Counting the bound states of the well r e^(−r) + r e^(−4r)

In the continuum in three dimensions, H = −∇² + V(r) (ħ = 1, mass ½), with V(r) = −50(r e^(−r) + r e^(−4r)). For E = 0, −4 and −10, limit the number N(ℓ) of levels below E with angular momentum ℓ, and the total Σ(2ℓ + 1)N(ℓ).

Limits and their constants are rounded outwards to the digits shown (lower ones down, upper ones up), before being turned into whole counts. The tables' limits and the percentages come from the printed numbers.

In t = ln r, N(ℓ) counts the levels of −d²/dt² − q below −λ², where λ = ℓ + ½ and q = r²(E − V). At E = 0, q = 50r³(1 + e^(−3r))e^(−r), which peaks at r ≈ 3.0. As q ≤ 67.23 ≤ 8.5², only ℓ ≤ 7 can count (Hardy). Each nodal interval needs its own share of ∫q₊^p dt, where q₊ = max(q, 0) (Bargmann for p = 1, otherwise Glaser–Martin–Grosse–Thirring):
∫q₊ dt = 1625/16 ≈ 101.56, times 1/2, gives N ≤ 50.79/λ
∫q₊² dt = 193619739/40960 ≈ 4727.0, times 3/16, gives N ≤ 886.4/λ³
∫q₊⁴ dt ≈ 1.4944×10⁷, times 945/8192, gives N ≤ 1724000/λ⁷
Solvable wells in t, with y ∝ r^b, give both limits. Morse's c + A(2y − y²) has ⌈(√A − √(λ² − c))/|b| − ½⌉ levels. Pöschl and Teller's c + Ay/(1 + y)² has ⌈(√(A + b²/4) − 2√(λ² − c))/b − ½⌉ levels. A negative count means none. Interval arithmetic proves:
(a) Aimed at ℓ = 5, y = √(r/3) allows q ≥ −255.34 + 320(2y − y²), so N ≥ ⌈35.277 − 2√(λ² + 255.34)⌉.
(b) Aimed at ℓ = 0, y = (r/2.6)^(5/2) allows q ≥ −6.54 + 268y/(1 + y)², so N ≥ ⌈6.067 − 4√(λ² + 6.54)/5⌉.
(c) Aimed at ℓ = 5, y = (r/2.9)^(5/2) allows q ≤ 3.54 + 260y/(1 + y)², so N ≤ ⌈5.970 − 4√(λ² − 3.54)/5⌉ for λ² > 3.54.
(d) Aimed at ℓ = 0, y = (r/2.6)^(5/2) allows q ≤ 316y/(1 + y)², so N ≤ ⌈6.629 − 4λ/5⌉.
The table has the three integral limits that depend on λ, which are to be rounded down, and the lettered ones, which are to be rounded up. Then come the range that all the limits prove, and the true N from a validated node count.
ℓ | p=1 | p=2 | p=4 | (a) | (b) | (c) | (d) | proved | N
0 | 101.6 | 7100 | 221000000 | 3.30 | 3.98 | none | 6.23 | 4–7 | 6
1 | 33.9 | 263 | 101000 | 3.17 | 3.69 | none | 5.43 | 4–6 | 5
2 | 20.4 | 56.8 | 2830 | 2.92 | 3.20 | 4.66 | 4.63 | 4–5 | 4
3 | 14.6 | 20.7 | 268 | 2.56 | 2.59 | 3.61 | 3.83 | 3–4 | 4
4 | 11.3 | 9.73 | 46.2 | 2.07 | 1.92 | 2.70 | 3.03 | 3 | 3
5 | 9.24 | 5.33 | 11.4 | 1.47 | 1.21 | 1.84 | 2.23 | 2 | 2
6 | 7.82 | 3.23 | 3.52 | 0.77 | 0.47 | 0.993 | 1.43 | 1 | 1
7 | 6.78 | 2.11 | 1.30 | −0.03 | −0.28 | 0.17 | 0.63 | 0–1 | 1
The total, 146, is bracketed by 4 + 12 + 20 + 21 + 27 + 22 + 13 = 119 and 7 + 18 + 25 + 28 + 27 + 22 + 13 + 15 = 155. For ℓ ≤ 7, Bargmann alone allows 777, and all the integrals 588. Numerically, as λ rises from ½, N drops at λ ≈ 0.697, 2.269, 3.697, 5.049, 6.346 and 7.602. These have Σλ ≈ 25.660 and Σλ³ ≈ 886.15, which are 51% and 99.97% of their Lieb–Thirring limits, 50.79 and 886.4.

At E = −4, q = −4r² + 50r³e^(−r) + 50r³e^(−4r), which peaks at r ≈ 2.3 and vanishes at 0.0446 and 3.88. As q ≤ 39.9 ≤ 6.5², only ℓ ≤ 5 can count. The integrals are about 45.833, 1281.8 and 1439700, so N ≤ 22.92/λ, 240.4/λ³ and 166100/λ⁷.
(a) Aimed at ℓ = 4, y = (r/2.3)^(5/4) allows q ≥ −22.32 + 62(2y − y²), so N ≥ ⌈5.799 − 4√(λ² + 22.32)/5⌉.
(b) Aimed at ℓ = 0, y = (r/2.4)^(3/2) allows q ≥ −4.64 + 42(2y − y²), so N ≥ ⌈3.820 − 2√(λ² + 4.64)/3⌉.
(c) Aimed at ℓ = 4, y = (r/2.2)⁴ allows q ≤ 12.56 + 116y/(1 + y)², so N ≤ ⌈2.239 − √(λ² − 12.56)/2⌉ for λ² > 12.56.
(d) Aimed at ℓ = 0, y = (r/1.8)³ allows q ≤ 0.06 + 220y/(1 + y)², so N ≤ ⌈4.470 − 2√(λ² − 0.06)/3⌉.
ℓ | p=1 | p=2 | p=4 | (a) | (b) | (c) | (d) | proved | N
0 | 45.9 | 1930 | 21300000 | 1.99 | 2.34 | none | 4.18 | 3–5 | 3
1 | 15.3 | 71.3 | 9730 | 1.83 | 2.07 | none | 3.49 | 3–4 | 3
2 | 9.17 | 15.4 | 273 | 1.52 | 1.62 | none | 2.82 | 2–3 | 2
3 | 6.55 | 5.61 | 25.9 | 1.09 | 1.08 | none | 2.15 | 2–3 | 2
4 | 5.10 | 2.64 | 4.45 | 0.57 | 0.49 | 0.86 | 1.48 | 1 | 1
5 | 4.17 | 1.45 | 1.10 | −0.01 | −0.12 | 0.14 | 0.81 | 0–1 | 1
The total, 56, is bracketed by 3 + 9 + 10 + 14 + 9 = 45 and 5 + 12 + 15 + 21 + 9 + 11 = 73.

At E = −10, q = −10r² + 50r³e^(−r) + 50r³e^(−4r), which peaks at r ≈ 1.7 and vanishes at 0.138 and 2.54. As q ≤ 16.26 ≤ 4.5², only ℓ ≤ 3 can count. The integrals are about 15.968, 181.26 and 33577, so N ≤ 7.984/λ, 33.99/λ³ and 3874/λ⁷.
(a) Aimed at ℓ = 2, y = (r/1.7)^(3/2) allows q ≥ −7.98 + 24(2y − y²), so N ≥ ⌈2.765 − 2√(λ² + 7.98)/3⌉.
(b) Aimed at ℓ = 0, y = (r/1.7)² allows q ≥ −0.76 + 17(2y − y²), so N ≥ ⌈1.561 − √(λ² + 0.76)/2⌉.
(c) Aimed at ℓ = 2, y = (r/1.6)⁴ allows q ≤ 3.1 + 56y/(1 + y)², so N ≤ ⌈1.437 − √(λ² − 3.1)/2⌉ for λ² > 3.1.
(d) Aimed at ℓ = 0, y = (r/1.5)³ allows q ≤ 72y/(1 + y)², so N ≤ ⌈2.373 − 2λ/3⌉.
ℓ | p=1 | p=2 | p=4 | (a) | (b) | (c) | (d) | proved | N
0 | 15.97 | 272 | 496000 | 0.85 | 1.05 | none | 2.04 | 2–3 | 2
1 | 5.33 | 10.1 | 227 | 0.63 | 0.69 | none | 1.38 | 1–2 | 1
2 | 3.20 | 2.18 | 6.35 | 0.25 | 0.23 | 0.55 | 0.71 | 1 | 1
3 | 2.29 | 0.80 | 0.61 | −0.24 | −0.25 | −0.07 | 0.04 | 0 | 0
The total, 10, is bracketed by 2 + 3 + 5 = 10 and 3 + 6 + 5 = 14.